A Coulomb centre in an anisotropic trap

(a) A particle in three dimensions has H = p₁² + p₂² + 4p₃² − 4/r + y²/16 + 4z², with ħ = 1 and momenta p₁, p₂, p₃ along x, y, z. Enclose its lowest energy E₀.
(b) As in (a), with H = p₁² + p₂² + 4p₃² − 4/r + x² + y²/16 + 4z².
(c) As in (a), with H = p₁² + p₂² + 4p₃² − 4/r + 4x² + y²/16 + 4z².

Bounds are rounded outwards (lower ones down, upper ones up). Gaps and percentages come from the rounded numbers as printed.

(a) Split the coefficient of pᵢ² as sᵢ² + tᵢ². Expanding Σ‖(sᵢ∂ᵢ + κxᵢ/r)ψ‖² ≥ 0 gives Σsᵢ²pᵢ² ≥ (κ/r)Σsᵢ(1 − xᵢ²/r²) − κ², and the last sum is at least that of the two smallest sᵢ, so κ can be set to cancel the Coulomb term. The rest of each kinetic term goes to the trap, as t²p² + w²x² ≥ tw.

All of the kinetic energy: s = (1, 1, 2) needs κ = 4/(1 + 1) = 2, so E₀ ≥ −4.

One share for all axes: s = (12/13, 12/13, 24/13) leaves t = (5/13, 5/13, 10/13), and needs κ = 4/(12/13 + 12/13) = 13/6, so E₀ ≥ −169/36 + 5/52 + 20/13 = −358/117 > −3.06.

A share for each axis: s = (1, 1, 6/5) leaves t = (0, 0, 8/5), and needs κ = 4/(1 + 1) = 2, so E₀ ≥ −4 + 16/5 = −4/5 = −0.8.

A radial state sees the averages over the axes, 2(−∇² + V) with V = 65r²/96 − 2/r; call the bracket's lowest level ε. Take ψ = (1 + 9r/4)φ with φ = e^(−9r/4), so that ψ′/φ = −81r/16. Averaging over the normalized φ², ⟨rⁿ⁺¹⟩/⟨rⁿ⟩ = 2(n + 3)/9, so ⟨1/r⟩ = 9/4, ⟨r⟩ = 2/3, ⟨r²⟩ = 16/27, ⟨r³⟩ = 160/243 and ⟨r⁴⟩ = 640/729. Then
  norm = ⟨81r²/16 + 9r/2 + 1⟩ = 3 + 3 + 1 = 7
  kinetic = ⟨6561r²/256⟩ = 243/16
  potential = ⟨1755r⁴/512 + 195r³/64 + 65r²/96 − 81r/8 − 9 − 2/r⟩ = 325/108 + 325/162 + 65/162 − 27/4 − 9 − 9/2 = −89/6
and ε ≤ (243/16 − 89/6)/7 = 17/336 < 0.06. Hence, from the unrounded value, E₀ ≤ 2ε ≤ 17/168 < 0.11.

So −0.80 ≤ E₀ ≤ 0.11, a gap of 19% of the kinetic energy (4.75). Numerically (uncertified) E₀ ≈ −0.097. On the same scale the lower bounds −4.00, −3.06 and −0.80 miss it by 82%, 62% and 15%, and the upper by 4.4%.

(b) All of the kinetic energy: s = (1, 1, 2) needs κ = 4/(1 + 1) = 2, so E₀ ≥ −4.

One share for all axes: s = (12/13, 12/13, 24/13) leaves t = (5/13, 5/13, 10/13), and needs κ = 4/(12/13 + 12/13) = 13/6, so E₀ ≥ −169/36 + 5/13 + 5/52 + 20/13 = −313/117 > −2.68.

A share for each axis: s = (24/25, 1, 6/5) leaves t = (7/25, 0, 8/5), and needs κ = 4/(24/25 + 1) = 100/49, so E₀ ≥ −10000/2401 + 7/25 + 16/5 > −0.69.

A radial state sees the averages over the axes, 2(−∇² + V) with V = 27r²/32 − 2/r; call the bracket's lowest level ε. Take ψ = (1 + 7r/4)φ with φ = e^(−9r/4), so that ψ′/φ = −63r/16 − 1/2. Averaging over the normalized φ², ⟨rⁿ⁺¹⟩/⟨rⁿ⟩ = 2(n + 3)/9, so ⟨1/r⟩ = 9/4, ⟨r⟩ = 2/3, ⟨r²⟩ = 16/27, ⟨r³⟩ = 160/243 and ⟨r⁴⟩ = 640/729. Then
  norm = ⟨49r²/16 + 7r/2 + 1⟩ = 49/27 + 7/3 + 1 = 139/27
  kinetic = ⟨3969r²/256 + 63r/16 + 1/4⟩ = 147/16 + 21/8 + 1/4 = 193/16
  potential = ⟨1323r⁴/512 + 189r³/64 + 27r²/32 − 49r/8 − 7 − 2/r⟩ = 245/108 + 35/18 + 1/2 − 49/12 − 7 − 9/2 = −587/54
and ε ≤ (193/16 − 587/54)/(139/27) = 515/2224 < 0.24. Hence, from the unrounded value, E₀ ≤ 2ε ≤ 515/1112 < 0.47.

So −0.69 ≤ E₀ ≤ 0.47, a gap of 23% of the kinetic energy (5.09). Numerically (uncertified) E₀ ≈ 0.160. On the same scale the lower bounds −4.00, −2.68 and −0.69 miss it by 82%, 56% and 17%, and the upper by 6.1%.

(c) All of the kinetic energy: s = (1, 1, 2) needs κ = 4/(1 + 1) = 2, so E₀ ≥ −4.

One share for all axes: s = (12/13, 12/13, 24/13) leaves t = (5/13, 5/13, 10/13), and needs κ = 4/(12/13 + 12/13) = 13/6, so E₀ ≥ −169/36 + 10/13 + 5/52 + 20/13 = −268/117 > −2.30.

A share for each axis: s = (12/13, 1, 6/5) leaves t = (5/13, 0, 8/5), and needs κ = 4/(12/13 + 1) = 52/25, so E₀ ≥ −2704/625 + 10/13 + 16/5 = −2902/8125 > −0.36.

A radial state sees the averages over the axes, 2(−∇² + V) with V = 43r²/32 − 2/r; call the bracket's lowest level ε. Take ψ = (1 + 5r/2)φ with φ = e^(−5r/2), so that ψ′/φ = −25r/4. Averaging over the normalized φ², ⟨rⁿ⁺¹⟩/⟨rⁿ⟩ = (n + 3)/5, so ⟨1/r⟩ = 5/2, ⟨r⟩ = 3/5, ⟨r²⟩ = 12/25, ⟨r³⟩ = 12/25 and ⟨r⁴⟩ = 72/125. Then
  norm = ⟨25r²/4 + 5r + 1⟩ = 3 + 3 + 1 = 7
  kinetic = ⟨625r²/16⟩ = 75/4
  potential = ⟨1075r⁴/128 + 215r³/32 + 43r²/32 − 25r/2 − 10 − 2/r⟩ = 387/80 + 129/40 + 129/200 − 15/2 − 10 − 5 = −5517/400
and ε ≤ (75/4 − 5517/400)/7 = 1983/2800 < 0.71. Hence, from the unrounded value, E₀ ≤ 2ε ≤ 1983/1400 < 1.42.

So −0.36 ≤ E₀ ≤ 1.42, a gap of 31% of the kinetic energy (5.67). Numerically (uncertified) E₀ ≈ 0.723. On the same scale the lower bounds −4.00, −2.30 and −0.36 miss it by 83%, 53% and 19%, and the upper by 12%.